Ground-state bootstrap of a Fermi–Pasta–Ulam–Tsingou chain with fixed ends

On the whole of ℝ², with ħ = 1, H = ½(p_x² + p_y²) + V and
  V = −[x² + (y − x)² + y²] + 0.25[x³ + (y − x)³ − y³] + 0.25[x⁴ + (y − x)⁴ + y⁴].
Bound the ground energy E₀ on both sides.

Bounds, including derived ones, are rounded outwards (lower ones down, upper ones up). Widths, growth factors and percentages come from the printed numbers, and keep two significant digits.

Expanded, V = 0.5x⁴ − x³y + 1.5x²y² − xy³ + 0.5y⁴ + 0.75x²y − 0.75xy² − 2x² + 2xy − 2y². The ground state is invariant under (x, y) → (−y, −x). The partial derivatives of V are
  V_x = 2x³ − 3x²y + 3xy² − y³ + 1.5xy − 0.75y² − 4x + 2y
  V_y = −x³ + 3x²y − 3xy² + 2y³ + 0.75x² − 1.5xy + 2x − 4y
Stationarity, ⟨[H, O]⟩ = 0, gives
  O = xp_x: ⟨p_x²⟩ = 2⟨x⁴⟩ − 3⟨x³y⟩ + 3⟨x²y²⟩ − ⟨xy³⟩ + 1.5⟨x²y⟩ − 0.75⟨xy²⟩ − 4⟨x²⟩ + 2⟨xy⟩
  O = p_x: 2⟨x³⟩ − 3⟨x²y⟩ + 3⟨xy²⟩ − ⟨y³⟩ + 1.5⟨xy⟩ − 0.75⟨y²⟩ − 4⟨x⟩ + 2⟨y⟩ = 0
So E₀ = ⟨ε⟩, with ε = 1.5x⁴ − 3x³y + 4.5x²y² − 3xy³ + 1.5y⁴ + 1.875x²y − 1.875xy² − 4x² + 4xy − 4y².

Every state has ⟨O†O⟩ ≥ 0, and the ground state also has ⟨O†[H, O]⟩ ≥ 0, as O cannot lower its energy. For O = ∂_x + W, with a polynomial W, these are ⟨P⟩ ≥ 0 and ⟨N⟩ ≥ 0, where
  P = xV_x + W² − W_x, N = ½V_xx − 2WV_x + 0.5|∇W|², and likewise in the other variables.

From below:
  O = ∂_x − 0.3 + 0.8x − 0.2y + 0.2x² + 0.4xy − 0.2y²: P₁ = 2.04x⁴ − 2.84x³y + 3.08x²y² − 1.16xy³ + 0.04y⁴ + 0.32x³ + 2.06x²y − 1.23xy² + 0.08y³ − 3.48x² + 1.44xy + 0.16y² − 0.88x − 0.28y − 0.71
  O = ∂_y + 0.3 − 0.2x + 0.8y + 0.2x² − 0.4xy − 0.2y²: P₂ = 0.04x⁴ − 1.16x³y + 3.08x²y² − 2.84xy³ + 2.04y⁴ − 0.08x³ + 1.23x²y − 2.06xy² − 0.32y³ + 0.16x² + 1.44xy − 3.48y² + 0.28x + 0.88y − 0.71
  ε − 0.5P₁ − 0.5P₂ = 0.46x⁴ − x³y + 1.42x²y² − xy³ + 0.46y⁴ − 0.12x³ + 0.23x²y − 0.23xy² + 0.12y³ − 2.34x² + 2.56xy − 2.34y² + 0.3x − 0.3y + 0.71
This equals −2.65 + vᵀGv, where the positive pivots of G's Gaussian elimination show that it is a sum of squares:
  v = (y², xy, x², y, x, 1), G = [0.46, −0.5, 0.4213, 0.06, −0.05261, −1.193; −0.5, 0.5774, −0.5, −0.06239, 0.06239, 1.324; 0.4213, −0.5, 0.46, 0.05261, −0.06, −1.193; 0.06, −0.06239, 0.05261, 0.046, −0.044, −0.15; −0.05261, 0.06239, −0.06, −0.044, 0.046, 0.15; −1.193, 1.324, −1.193, −0.15, 0.15, 3.36], pivots ≈ 0.46, 0.034, 0.022, 0.038, 0.0012, 0.041
Hence E₀ ≥ −2.65.

From above:
  O = ∂_x + 2.1x + 0.1y + 0.14x² − 0.14xy − 0.28y²: N₃ = −0.56x⁵ + 1.4x⁴y − 0.56x³y² − 0.56x²y³ + 1.4xy⁴ − 0.56y⁵ − 8.4x⁴ + 11.78x³y − 11.37x²y² + 4.23xy³ − 0.22y⁴ + 1.12x³ − 7.98x²y + 1.17xy² + 1.27y³ + 19.849x² − 10.5608xy + 1.2666y² + 0.574x + 0.4y + 0.21
  O = ∂_y + 0.1x + 2.1y + 0.28x² + 0.14xy − 0.14y²: N₄ = 0.56x⁵ − 1.4x⁴y + 0.56x³y² + 0.56x²y³ − 1.4xy⁴ + 0.56y⁵ − 0.22x⁴ + 4.23x³y − 11.37x²y² + 11.78xy³ − 8.4y⁴ − 1.27x³ − 1.17x²y + 7.98xy² − 1.12y³ + 1.2666x² − 10.5608xy + 19.849y² − 0.4x − 0.574y + 0.21
  −ε − 0.2N₃ − 0.2N₄ = 0.224x⁴ − 0.202x³y + 0.048x²y² − 0.202xy³ + 0.224y⁴ + 0.03x³ − 0.045x²y + 0.045xy² − 0.03y³ − 0.22312x² + 0.22432xy − 0.22312y² − 0.0348x + 0.0348y − 0.084
This equals −0.28 + vᵀGv:
  v = (y², xy, x², y, x, 1), G = [0.224, −0.101, −0.034, −0.015, 0.01, −0.12; −0.101, 0.116, −0.101, 0.0125, −0.012, 0.12; −0.034, −0.101, 0.224, −0.0105, 0.015, −0.12; −0.015, 0.0125, −0.0105, 0.01688, −0.00784, 0.0174; 0.01, −0.012, 0.015, −0.00784, 0.01688, −0.0174; −0.12, 0.12, −0.12, 0.0174, −0.0174, 0.196], pivots ≈ 0.22, 0.070, 0.027, 0.015, 0.013, 0.038
Hence E₀ ≤ 0.28.

Give weight 1 to x and y and weight 2 to each momentum. Both conditions, for all O up to a total weight, and stationarity, for products of two such O, form a semidefinite program in the moments. Its least and greatest ⟨H⟩ bound E₀, and its duals are checked exactly. The width between the bounds is relative to the zero-point energy, E₀ − min V ≈ 1.99.

constraints | free moments | lower | upper | width | seconds
⟨V⟩ with position moments only | 8 | −3.0358 | none | — | 0.02
weight 2, without ⟨O†[H, O]⟩ ≥ 0 | 7 | −2.33 | none | — | 0.03
weight 2 (8 operators) | 9 | −2.33 | −0.32 | 1.0 | 0.04
weight 3 (16 operators) | 19 | −1.21 | −0.50 | 0.36 | 0.08
weight 4 (30 operators) | 29 | −1.0479 | −0.82 | 0.11 | 0.2
weight 5 (50 operators) | 47 | −1.04208 | −0.978 | 0.032 | 0.9
weight 6 (80 operators) | 64 | −1.0418693 | −1.04109 | 3.9×10⁻⁴ | 3
weight 7 (120 operators) | 92 | −1.04186442 | −1.0418619 | 1.3×10⁻⁶ | 14
weight 8 (175 operators) | 118 | −1.04186431 | −1.04186430 | 5.0×10⁻⁹ | 47

Trial states give E₀ ≤ −0.88 (Hartree product) and E₀ ≤ −1.04186427 (44 oscillator states a variable). The bootstrap's upper bound passes the first at weight 5.

With constraints left out at weight 6, each bound's distance from the opposite end of the best interval, [−1.04186431, −1.04186430], grows by the factor in brackets:

restriction | lower | upper
momenta appear in no product | −1.27 (×46000) | −0.45 (×760)
no product of two momenta | −1.04233 (×93) | −0.88 (×210)
no O above weight 2 mixes variables | −1.16 (×24000) | −0.74 (×390)
⟨O†O⟩ only without momenta | −1.041962 (×20) | −1.024 (×23)
⟨O†O⟩ only to weight 5 | −1.041894 (×5.9) | −1.026 (×20)

The same constraints bound other means. The further columns are uncertified.

mean of | certified at weight 6 | a loose optimum at weight 2, without ⟨O†[H, O]⟩ ≥ 0 | Hartree product state
x | [0.0512, 0.0524] | 0.040 | 0.91
x² | [1.2611, 1.2628] | 1.67 | 1.09
xy | [0.6180, 0.6205] | 0.66 | 0.96
x⁴ | [3.2096, 3.2164] | 4.29 | 2.12
p_x² | [0.6416, 0.6430] | 0.39 | 0.98

The covariance of x and y is in [0.6206, 0.6233], so they are correlated. A Gaussian with variances 0.25 and 0.24, centred at (0.93, 1.5), gives E₀ ≤ −0.759, above the best upper bound by 14% of the zero-point energy. The harmonic approximation min V + ½Σω, with min V ≈ −3.036 and ω ≈ 1.82, 3.02, gives −0.616, which is provably too high.